Extinction rate of a population with infection and gap filling

Each site of an infinite chain is empty (0) or holds a particle (1). Strings of adjacent sites change as follows:
1 → 0 at rate 1
10 → 11 and 01 → 11 at rate 0.5 each
101 → 111 at rate 2
Bound the gap α above the empty state: the supremum of the rates at which the mean particle number decays exponentially from every finite start.

Bounds are rounded outwards (lower ones down, upper ones up). The percentage width comes from the printed bounds.

Let [w] count the occurrences of a pattern w, with * for any site, and let a prime denote the expected rate of change. Empty sites can be eliminated, as in [10] = [1] − [11]. Then
[1]′ = −[11] + 2[1*1] − 2[111]
[11]′ = [1] − 3[11] + 5[1*1] − 5[111]
[1*1]′ = [11] − 2[1*1] − [111] + [1**1] + 1.5[1*11] + 1.5[11*1] − 4[1111]
[111]′ = [11] + 3[1*1] − 7[111] + 2.5[1*11] + 2.5[11*1] − 5[1111]

Lower bounds. These equations need not close. It is enough to find a combination F, at least a multiple of the particle number, with F′ ≤ −γF in every finite configuration; then α ≥ γ.
- F = [1] has F′ = −[11] + 2[1*1] − 2[111]. On the configurations 1, 11, 101, 111, 1001, 1011, 1101, 1111, −F′/F is 0, 0.50, −1.00, 0.67, 0, −0.33, −0.33, 0.75. In general −F′ + 2F = 3[11] + 2[001] ≥ 0, which does not show decay.
- F = 5[1] − 2[11] = 3[1] + 2[01] has F′ = −2[1] + [11]. On the configurations 1, 11, 101, 111, 1001, 1011, 1101, 1111, −F′/F is 0.40, 0.38, 0.40, 0.36, 0.40, 0.38, 0.38, 0.36. In general −F′ − 0.33F = 0.01[1] + 0.34[01] ≥ 0, so α ≥ 0.33.
- F = 50[1] − 19[11] + [1*1] − [111] = 31[1] + 19[01] + [101] has F′ = −19[1] + 7[11] + [111] + [1**1] − [1*11] − [11*1] + [1111]. On the configurations 1, 11, 101, 111, 1001, 1011, 1101, 1111, −F′/F is 0.38, 0.38, 0.38, 0.38, 0.37, 0.38, 0.38, 0.37. In general −F′ − 0.35F = 0.15[1] + 0.35[01] + [011] + 0.65[101] + [0001] ≥ 0, so α ≥ 0.35.

Upper bounds. Ending the process once its particles span more than 3 sites only speeds the decay. The shapes 1, 11, 101, 111 then have the generator G = [[−2,1,0,0], [2,−3,0,1], [2,0,−6,3], [0,2,1,−4]]. The vector f = (38, 50, 37, 41) has −Gf = (26, 33, 23, 27) ≤ 0.685f, so α ≤ 0.685. Widths 2, 4, 6, 9, 12 with f optimized give 1.00, 0.529, 0.422, 0.3848, 0.3784 (the last in 4 s).

An F with F′ ≥ −γF likewise gives α ≤ γ. Linear programs over the patterns up to each length, verified in integers, give:
length | α ≥ | α ≤ | seconds
1 | fails (≈ −2.0) | 1.00 | 0.2
2 | 0.354 | 0.3820 | 0.2
3 | 0.363 | 0.3785 | 0.2
4 | 0.3694 | 0.3775 | 0.2
5 | 0.3727 | 0.37721 | 0.4
6 | 0.3747 | 0.37713 | 0.7
8 | 0.37639 | 0.37711 | 11

So 0.37639 ≤ α ≤ 0.37711, a width of 0.19% of the upper bound. Of the lengths tried, 2 is the first to prove exponential extinction.